Two electrons in an elliptic quantum dot

Two electrons in a trap with frequencies 1 and 2 have the relative Hamiltonian H = p² + ¼[x² + 4y²] + λ/r on ℝ², in oscillator units, with λ = 4. E₁ ≤ E₂ ≤ … are its triplet levels that are even in x and odd in y.

Bounds, including ρ, are rounded outwards (lower ones down, upper ones up). Gaps come from the printed numbers.

At λ = 0, the levels (i + ½) + 2(j + ½), with i even and j odd, begin with 3.5 at (0, 1), 5.5 at (2, 1), 7.5 at (0, 3), 7.5 at (4, 1) and 9.5 at (2, 3). The tangent 4/r ≥ 6/2.1 − 2r²/2.1³ takes 0.86384 off each squared trap frequency, leaving modes 0.36900 and 1.77092. So E₁ ≥ 5.698 from 2.85714 + 0.5 × 0.36900 + 1.5 × 1.77092 and E₂ ≥ 6.436 from 2.85714 + 2.5 × 0.36900 + 1.5 × 1.77092.

Trial functions are rᵏ sin lθ exp(−0.35r²), with θ the angle from the x axis and |l| ≤ k ≤ D. H sends rᵏ to (l² − k²)rᵏ⁻² + λrᵏ⁻¹ + (1.4k + 1.4)rᵏ + (0.51 − 0.75 cos²θ)rᵏ⁺², and between l = 1, 3 and 5, cos²θ has diagonal 1/4, 1/2, 1/2 and couplings 1/4 and 1/4.

Levels rise with λ, and if Eₙ₊₁ ≥ ρ, a state with mean η < ρ and variance σ² proves Eₙ ≥ η − σ²/(ρ − η). So start from E₅ ≥ 9.5, and raise λ while the Ritz value of E₄ (D = 28) stays under that.
λ | Ritz values just below η | η − σ²/(ρ − η) | from here on
3.2 | 5.73, 7.08, 8.77 | 9.4684 − (7.0×10⁻¹²)/(9.5 − 9.4684) | E₄ ≥ 9.468

At λ = 4, take ρ = 9.468. On the lowest three Ritz vectors, each negative eigenvalue μ of H − ρ against (H − ρ)² gives one of Lehmann's lower bounds ρ + 1/μ, from E₃ down. E₁'s gap is relative to its Coulomb shift 2.69.
D | functions | E₃ | E₂ | E₁ | σ² for E₁ | gap | time
4 | 6 | [7.12, 9.92] | [6.11, 8.01] | ≤ 6.264 | 0.26 | – | 9 ms
6 | 12 | [7.47, 9.48] | [6.19, 7.57] | ≤ 6.201 | 0.054 | – | 10 ms
8 | 20 | [7.64, 9.20] | [7.01, 7.48] | [6.1861, 6.1920] | 0.0069 | 0.22% | 10 ms
12 | 42 | [9.021, 9.089] | [7.46453, 7.46529] | [6.191179, 6.191194] | 4.5×10⁻⁵ | 0.00056% | 30 ms
16 | 72 | [9.08506, 9.08583] | [7.4651712, 7.4651753] | [6.191190579, 6.191190629] | 1.6×10⁻⁷ | 1.9×10⁻⁶% | 50 ms
For E₁ alone, ρ = 6.436 would have served too. E₁'s trial state has weights 0.7693, 0.2082, 0.0210, 0.0015 in l = 1, 3, 5, 7, and under 0.0001 in each other l.